A four-state model of the dipole moment μ_y of sydnone, bounded by hand

Sydnone, C₂H₂N₂O₂, is the planar ring O–N–NH–CH–C(O), numbered 1 to 5 in that order, with O6 on C5. The ring atoms lie on a circle in the yz plane, with z pointing from its centre to O1 and numbers increasing from +z towards +y, and outside bonds are radial. It has O1–N2 = 1.35, N2–N3 = 1.29, N3–C4 = 1.34, C4–C5 = 1.45, C5–O1 = 1.41, C5–O6 = 1.20, N–H = 1.01 and C–H = 1.09 Å. Take the Coulomb Hamiltonian Ĥ of 8 π electrons (36 more are frozen) in 6 orbitals: π₁² π₂² π₃² π₄² of Hartree–Fock (RHF) in cc-pVDZ, and the 2 virtual π combinations closest to the STO-3G space. A is the dipole moment μ_y, Σqy over all charges q, about the centre of nuclear charge (in D).

Keep only the RHF determinant Φ and the normalized parts π₄² → π₅² of ĤΦ, π₄ → π₅ of AΦ and π₂² → π₅² of ĤΦ. In that order, rounding defines a finite model. With rows separated by semicolons, the energy above Φ's, in 0.01 Eh, is
H = [0, 10, 0, 8; 10, 50, −8, 4; 0, −8, 30, 1; 8, 4, 1, 93],
and A = 3.884 + 0.1B, with
B = [0, 0, 49, 0; 0, −68, 49, 0; 49, 49, −34, 0; 0, 0, 0, −48].
Enclose ⟨B⟩ in the lowest eigenvector ψ of H, whose eigenvalue is E₀. Bounds are rounded outwards.

The bounds on s² and 2sΔ, and the second proof's energy U, are rounded up before they are used. Widths and the percentage come from the printed numbers.

Without its first row and column, H has Gershgorin discs that start at 50 − 8 − 4 = 38, 30 − 8 − 1 = 21 and 93 − 4 − 1 = 88. By interlacing, its second eigenvalue is at least β = 21. The discs of B give −132 ≤ B ≤ 64. A trial vector with mean energy U and variance σ² is within an angle of ψ whose sine s obeys s² ≤ σ²/(σ² + (β − U)²). If B has mean b and variance Δ² in it, splitting ψ along and across it gives b − 2sΔ − s²(b + 132) ≤ ⟨B⟩ ≤ b + 2sΔ + s²(64 − b).

Φ itself has U = b = 0, σ² = 10² + 8² = 164 and Δ² = 49² = 2401. So s² ≤ 164/(164 + 21²) ≈ 0.272, 2sΔ ≤ 51.2, and ⟨B⟩ lies in [−88, 69].

First-order perturbation theory gives (1, −10/50, 0/30, −8/93), and 20 times that rounds to v = (20, −4, 0, −2). Then v·v = 420, Hv = (−56, −8, 30, −42) and Bv = (0, 272, 784, 96), so U = −1004/420 ≈ −2.39048, σ² = 5864/420 − U² ≈ 8.2475, b = −1280/420 ≈ −3.048 and Δ² = 697856/420 − b² ≈ 1652. So s² ≤ 8.2475/(8.2475 + 23.39²) ≈ 0.0149, 2sΔ ≤ 9.93, and ⟨B⟩ lies in [−15, 8].

Correcting each entry but the first by its residual over H_ii − U gives (20, −4 + 17.6/52.4, −30/32.4, −2 + 46.8/95.4), and 5 times that rounds to v = (100, −18, −5, −8). Then v·v = 10413, Hv = (−244, 108, −14, −21) and Bv = (−245, 979, 4188, 384), so U = −26106/10413 ≈ −2.507058, σ² = 71837/10413 − U² ≈ 0.61344, b = −66134/10413 ≈ −6.351 and Δ² = 18705266/10413 − b² ≈ 1756. So s² ≤ 0.61344/(0.61344 + 23.507²) ≈ 0.00111, 2sΔ ≤ 2.80, and ⟨B⟩ lies in [−9.3, −3.4].

A second proof needs no gap. If H + λB − L is positive, its mean in ψ gives λ⟨B⟩ ≥ L − E₀ ≥ L − U, with U = −2.507 from the last v. Each L is just under the lowest eigenvalue of H + λB, found numerically, at the best of 12 round λ of each sign. For λ = 0.01 and L = −2.585 that matrix is [2.585, 10, 0.49, 8; 10, 51.905, −7.51, 4; 0.49, −7.51, 32.245, 1; 8, 4, 1, 95.105]. Eliminating from the last row up, exactly but shown rounded, leaves [1.9121, 9.6635, 0.4059; 9.6635, 51.7368, −7.5521; 0.4059, −7.5521, 32.2345], then [1.9069, 9.7586; 9.7586, 49.9674], and finally 1.9069 − 9.7586²/49.9674 ≈ 0.001. All pivots are positive, so ⟨B⟩ ≥ (−2.585 + 2.507)/0.01 = −7.8.

For λ = −0.02 and L = −2.418 that matrix is [2.418, 10, −0.98, 8; 10, 53.778, −8.98, 4; −0.98, −8.98, 33.098, 1; 8, 4, 1, 96.378]. Eliminating from the last row up, exactly but shown rounded, leaves [1.7539, 9.668, −1.063; 9.668, 53.612, −9.0215; −1.063, −9.0215, 33.0876], then [1.7198, 9.3781; 9.3781, 51.1522], and finally 1.7198 − 9.3781²/51.1522 ≈ 0.0004. All pivots are positive, so ⟨B⟩ ≤ (−2.418 + 2.507)/(−0.02) = −4.45.

The second proof's interval is 1.8 times narrower than the first proof's best. Together they put ⟨B⟩ in [−7.8, −4.45], and this model's ⟨A⟩ in [3.104, 3.439] D. Diagonalization (uncertified) gives E₀ = −2.517, a second eigenvalue of 27.4 against β = 21, and ⟨B⟩ = −6.113, of whose size the width is 55%. With all ¹A′ states of these orbitals, ⟨A⟩ would be 3.34; the bounds cover neither the truncation nor the rounding.